A one-dimensional cluster A₂B₂C with contact forces

The real line holds two bosons A of mass 1, two bosons B of mass 1 and a fixed centre C. H = Σpᵢ²/2mᵢ + Σgᵢⱼδ(xᵢ − xⱼ) over ten pairs (ħ = 1), where g(AA) = −2, g(AB) = −3, g(AC) = −1, g(BB) = −2 and g(BC) = −1. Is A₂B₂C stable, and where is the bottom E of its spectrum?

Decimal bounds, including those on the margin of stability, are rounded outwards (lower ones down, upper ones up). Percentages come from the printed bounds.

A pair of reduced mass μ has the cusp exp(−κ|x|), with κ = −μg: κ(AA) = 2 × 1/2 = 1, κ(AB) = 3 × 1/2 = 3/2, κ(AC) = 1 × 1 = 1, κ(BB) = 2 × 1/2 = 1 and κ(BC) = 1 × 1 = 1. So A₂ is bound at −½ × 1 × 2 = −1, AB is bound at −½ × 3/2 × 3 = −9/4, AC is bound at −½ × 1 × 1 = −1/2, B₂ is bound at −½ × 1 × 2 = −1 and BC is bound at −½ × 1 × 1 = −1/2.

Share each particle's kinetic energy equally among its attractive pairs (four for A, four for B), which then have reduced masses μ(AA) = 2, μ(AB) = 2, μ(AC) = 4, μ(BB) = 2 and μ(BC) = 4. That gives E ≥ −Σμg²/2 = −52.

Barta: E is at least the least Hψ/ψ of any positive ψ. The product ψ of the ten cusps cancels every δ, and decays in each gap at the rate a = Σκ of the pairs spanning it. With vᵢ = −∂ᵢ ln ψ/mᵢ, the 16 orderings up to reflection have
ordering | a | v | Hψ/ψ = −Σ½mv² | probability
AABBC | 5, 8, 7, 4 | −5, −3, 1, 3, 0 | −22 | 14/201
AABCB | 5, 8, 7, 5 | −5, −3, 1, 0, 5 | −30 | 56/1005
AACBB | 5, 8, 8, 5 | −5, −3, 0, 3, 5 | −34 | 49/1005
ABABC | 5, 7, 7, 4 | −5, −2, 0, 3, 0 | −19 | 16/201
ABACB | 5, 7, 7, 5 | −5, −2, 0, 0, 5 | −27 | 64/1005
ABBAC | 5, 7, 7, 4 | −5, −2, 0, 3, 0 | −19 | 16/201
ABBCA | 5, 7, 7, 5 | −5, −2, 0, 0, 5 | −27 | 64/1005
ABCAB | 5, 7, 7, 5 | −5, −2, 0, 2, 5 | −29 | 64/1005
ABCBA | 5, 7, 7, 5 | −5, −2, 0, 2, 5 | −29 | 32/1005
ACABB | 5, 7, 8, 5 | −5, 0, −1, 3, 5 | −30 | 56/1005
ACBAB | 5, 7, 7, 5 | −5, 0, 0, 2, 5 | −27 | 64/1005
BAABC | 5, 7, 7, 4 | −5, −2, 0, 3, 0 | −19 | 16/201
BAACB | 5, 7, 7, 5 | −5, −2, 0, 0, 5 | −27 | 64/1005
BABAC | 5, 7, 7, 4 | −5, −2, 0, 3, 0 | −19 | 16/201
BACAB | 5, 7, 7, 5 | −5, −2, 0, 2, 5 | −29 | 32/1005
BBAAC | 5, 8, 7, 4 | −5, −3, 1, 3, 0 | −22 | 14/201
The least value, in AACBB, proves E ≥ −34. The probabilities go as 1/Πa, halved for ABCBA and BACAB with no separate mirror image, and averaging gives E ≤ −1654/67 ≤ −24.6865.

The v need not be a gradient. Squaring ∂ᵢ + mᵢvᵢ proves E ≥ −max Σ½mv² whenever the separation speeds of two neighbours, before and after their exchange, add up to at least −2g: 4 for AA, 6 for AB, 2 for AC, 4 for BB and 2 for BC. The centre C keeps v = 0. The optimum rounds to this, with v reversed and negated in mirror images.
ordering | v | Σ½mv²
AABBC | −5.81, −3.81, −0.1, 1.9, 0 | 25.9461
AABCB | −5.14, −3.14, 0.46, 0, 3.9 | 25.8504
AACBB | −4.46, −2.46, 0, 2.46, 4.46 | 25.9432
ABABC | −6.08, −3.16, −0.87, 2.03, 0 | 25.9149
ABACB | −5.38, −2.56, −0.16, 0, 4.03 | 25.88225
ABBAC | −6.11, −3.03, −1.03, 2.07, 0 | 25.9294
ABBCA | −5.46, −2.29, −0.29, 0, 4.07 | 25.85235
ABCAB | −4.75, −1.84, 0, 1.84, 4.75 | 25.9481
ABCBA | −4.8, −1.71, 0, 1.71, 4.8 | 25.9641
ACABB | −3.9, 0, −0.46, 3.14, 5.14 | 25.8504
ACBAB | −4.03, 0, 0.16, 2.56, 5.39 | 25.9361
BAABC | −6.11, −3.03, −1.03, 2.07, 0 | 25.9294
BAACB | −5.47, −2.29, −0.29, 0, 4.07 | 25.907
BABAC | −6.08, −3.16, −0.87, 2.03, 0 | 25.9149
BACAB | −4.8, −1.71, 0, 1.71, 4.8 | 25.9641
BBAAC | −5.81, −3.81, −0.1, 1.9, 0 | 25.9461
In ABCAB, for instance, AB has 2.91 + 3.09 = 6 with BACAB, BC has 1.84 + 0.16 = 2 with ACBAB, CA has 1.84 + 0.16 = 2 with ABACB and AB has 2.91 + 3.09 = 6 with ABCBA. Hence E ≥ −25.9641.

For an upper bound, let the rate in a gap depend freely on the two groups that it separates: a = 5 for A–AB₂C, 5 for B–A₂BC, 5.9 for C–A₂B₂, 8.1 for A₂–B₂C, 7.3 for AB–ABC, 7.9 for AC–AB₂, 8.1 for B₂–A₂C and 7.9 for BC–A₂B.
ordering | probability, rounded to sum to 1 | v | Σ½mv² | contacts Σga
AABBC | 0.0555 | −5, −3.1, 0.2, 2, 0 | 19.33 | −10 − 24.3 − 15.8 − 5.9 = −56
AABCB | 0.0654 | −5, −3.1, 0.2, 0, 5 | 29.83 | −10 − 24.3 − 7.9 − 5 = −47.2
AACBB | 0.0638 | −5, −3.1, 0, 3.1, 5 | 34.61 | −10 − 8.1 − 8.1 − 10 = −36.2
ABABC | 0.0616 | −5, −2.3, −0.6, 2, 0 | 17.33 | −15 − 21.9 − 23.7 − 5.9 = −66.5
ABACB | 0.0727 | −5, −2.3, −0.6, 0, 5 | 27.83 | −15 − 21.9 − 7.9 − 5 = −49.8
ABBAC | 0.0616 | −5, −2.3, −0.6, 2, 0 | 17.33 | −15 − 14.6 − 23.7 − 5.9 = −59.2
ABBCA | 0.0727 | −5, −2.3, −0.6, 0, 5 | 27.83 | −15 − 14.6 − 7.9 − 5 = −42.5
ABCAB | 0.0786 | −5, −2.3, 0, 2.3, 5 | 30.29 | −15 − 7.3 − 7.3 − 15 = −44.6
ABCBA | 0.0393 | −5, −2.3, 0, 2.3, 5 | 30.29 | −15 − 7.3 − 7.3 − 15 = −44.6
ACABB | 0.0654 | −5, 0, −0.2, 3.1, 5 | 29.83 | −5 − 7.9 − 24.3 − 10 = −47.2
ACBAB | 0.0727 | −5, 0, 0.6, 2.3, 5 | 27.83 | −5 − 7.9 − 21.9 − 15 = −49.8
BAABC | 0.0616 | −5, −2.3, −0.6, 2, 0 | 17.33 | −15 − 14.6 − 23.7 − 5.9 = −59.2
BAACB | 0.0727 | −5, −2.3, −0.6, 0, 5 | 27.83 | −15 − 14.6 − 7.9 − 5 = −42.5
BABAC | 0.0616 | −5, −2.3, −0.6, 2, 0 | 17.33 | −15 − 21.9 − 23.7 − 5.9 = −66.5
BACAB | 0.0393 | −5, −2.3, 0, 2.3, 5 | 30.29 | −15 − 7.3 − 7.3 − 15 = −44.6
BBAAC | 0.0555 | −5, −3.1, 0.2, 2, 0 | 19.33 | −10 − 24.3 − 15.8 − 5.9 = −56
The unrounded entries give E ≤ −25.2362, and sums of 3, 8 and 24 such functions, with identical particles told apart and then symmetrized, give −25.3715, −25.5110 and −25.5985 (2.3 s).

Against E ≤ −25.5985, relative gaps are 103% for shared kinetic energy, 33% for Barta and 1.2% for the unrounded v, whose bound is −25.9126 (30 ms). Uncertified, the optimum's multipliers (and the trial state) give probability 0.100 (0.089) to ABCAB, 0.081 (0.078) to ACBAB and 0.081 (0.078) to ABACB, the trial state's three likeliest orderings, while ⟨δ⟩ is 2.37 (2.36) for AA, 2.58 (2.55) for AB, 2.86 (2.78) for AC, 2.37 (2.37) for BB and 2.86 (2.78) for BC.

The same bound on the fragments gives thresholds of at least −17.9185 for C + A₂B₂, at least −11.6488 for A + AB₂C, at least −11.6488 for B + A₂BC, at least −7.7074 for AC + AB₂, at least −7.7074 for BC + A₂B, at least −6.5409 for AB + ABC, at least −3.7778 for A₂ + B₂C and at least −3.7778 for B₂ + A₂C. So A₂B₂C is stable, by at least 7.6800, or about 30% of |E|.